Certifying the spin gap of a 12-site piece of the triangular lattice in the attractive Hubbard model

The sites, with one orbital each, lie on a triangular grid:

 1   2   3
   4   5   6   7
             8   9  10
                  11  12

The 19 nearest-neighbour bonds are 1–2–3, 4–5–…–12, 1–4, 2–4, 2–5, 3–5, 3–6, 6–8, 7–9, 9–11 and 10–12. The Hamiltonian is H = −t Σ hᵢⱼ + U Σ nᵢ↑nᵢ↓, where hᵢⱼ = Σσ (c†ᵢσ cⱼσ + h.c.) hops along a bond. Here t = 1 and U = −2, so energies are in units of t.

For 11 electrons in this finite lattice model, E(S) is the lowest energy with total spin S. Which spin lies lowest, and by how much?

Bounds are rounded outwards (lower ones down, upper ones up). Gaps and percentages come from the rounded numbers.

The one-electron levels are −3.363, −2.871, −2.010, −0.945, 0.238, 0.463, 1 (three times), 1.587, 1.704 and 2.196, so 11 free electrons leave an open shell, with one in the orbital at 0.463. Site by site, the frontier orbital is (0.44, 0.30, 0.43, −0.50, −0.51, 0.01, 0.04, 0.04, −0.06, −0.02, −0.02, 0.09) at 0.463. The table has the first four of the six possible spins.

S | multiplets | free electrons | E(S) ≤ (Lanczos vector)
1/2 | 339,768 | −17.44 | −23.290
3/2 | 283,140 | −16.68 | −21.896
5/2 | 94,380 | −14.73 | −19.172
7/2 | 13,728 | −11.72 | −14.860

The trial states suggest Δ = E(3/2) − E(1/2) ≈ 1.394, but a positive lower bound on Δ needs a lower bound on E(3/2) above −23.290. We minimize ⟨H⟩ over moments for which ⟨A†B⟩ is a positive semidefinite matrix, and verify the dual solution in interval arithmetic. The sector enters as ⟨A†Z⟩ = 0 for Z = Σnᵢ − 11 and the total Sᶻ − S and S⁺, which annihilate a multiplet's top state. Moments are averaged over the four permutations of the sites that preserve H. Rung 0 draws A and B from 1, cᵢσ, nᵢ, nᵢ↑nᵢ↓, cᵢ↑cᵢ↓ and the spins Sᵢ, and each later rung adds a family, all together with adjoints, spin-rotated images and i ↔ j.

rung | added | moments | seconds | E(1/2) ≥ | E(3/2) ≥ | Δ ≥ | Δ ≤
0 | – | 635 and 635 | 0.4 | −27.439 | −24.676 | −1.386 | 5.543
1 | nᵢ↓cᵢ↑ on the 12 sites | 913 and 913 | 0.7 | −24.123 | −22.431 | 0.859 | 2.227
2 | c†ⱼ↓cᵢ↑cᵢ↓ on the 19 bonds | 2515 and 2515 | 11 | −23.936 | −22.285 | 1.005 | 2.040

Rung 1 is the first to prove Δ > 0, and the last bracket is 74% as wide as the expected gap. For the other spins, rung 0 without the condition on S⁺ gives E(S) ≥ −20.732 for all S ≥ 5/2. So the ground state is a doublet, and these bounds put every other spin at least 1.005 higher. The differences of each rung's two lower bounds, 1.692 and 1.651 from rung 1 on, are only estimates. At rung 1, a rotation-invariant mixture with only ⟨S²⟩ ≥ 15/4 has 486 moments and gives E(3/2) ≥ −24.375, a loss of 1.944. Keeping Sᶻ = 3/2 but dropping the condition on S⁺ gives −22.431, with no loss at these digits.

Some uncertified moments at rung 2, beside the symmetry-averaged trial states', are:

moment | S = 1/2, optimum | S = 1/2, trial | S = 3/2, optimum | S = 3/2, trial
⟨Sᶻ₁⟩ | 0.058 | 0.091 | 0.151 | 0.194
⟨Sᶻ₂⟩ | 0.040 | 0.044 | 0.115 | 0.156
⟨Sᶻ₃⟩ | 0.058 | 0.097 | 0.148 | 0.147
⟨Sᶻ₄⟩ | 0.060 | 0.118 | 0.147 | 0.153
⟨Sᶻ₅⟩ | 0.059 | 0.111 | 0.137 | 0.136
⟨Sᶻ₆⟩ | 0.046 | 0.007 | 0.114 | 0.161
⟨Sᶻ₇⟩ | 0.020 | 0.007 | 0.104 | 0.053
⟨Sᶻ₉⟩ | 0.052 | 0.003 | 0.134 | 0.125
⟨h₁₂⟩ | 0.948 | 1.005 | 0.955 | 0.767
⟨h₁₄⟩ | 0.969 | 0.995 | 0.944 | 0.956
⟨h₂₃⟩ | 0.864 | 0.880 | 0.889 | 0.899
⟨h₂₄⟩ | 0.785 | 0.790 | 0.738 | 0.779
⟨h₂₅⟩ | 0.654 | 0.645 | 0.585 | 0.576
⟨h₃₅⟩ | 0.846 | 0.897 | 0.801 | 0.821
⟨h₃₆⟩ | 0.810 | 0.744 | 0.837 | 0.859
⟨h₄₅⟩ | 0.877 | 0.894 | 0.903 | 0.896
electrons per orbital at 0.238 | 1.393 | 1.871 | 1.079 | 1.012
electrons per orbital at 0.463 | 1.011 | 0.996 | 1.018 | 1.001
electrons per orbital at 1.000 | 0.186 | 0.056 | 0.352 | 0.352
electrons per orbital at 1.587 | 0.065 | 0.039 | 0.060 | 0.028
electrons per orbital at 1.704 | 0.060 | 0.047 | 0.041 | 0.032

For other values of U the first rungs give these lower bounds on Δ.

U | E(1/2) ≤ | E(3/2) ≤ | difference | rung 1 | rung 2
−8 | −47.452 | −42.077 | 5.375 | 3.165 | 3.826
1 | −15.009 | −14.483 | 0.526 | 0.319 | 0.361
2 | −12.930 | −12.577 | 0.353 | −0.338 | −0.208
4 | −9.914 | −9.679 | 0.235 | −1.465 | −1.213
8 | −7.097 | −6.820 | 0.277 | −2.069 | −1.839
16 | −5.176 | −5.014 | 0.162 | −1.959 | −1.803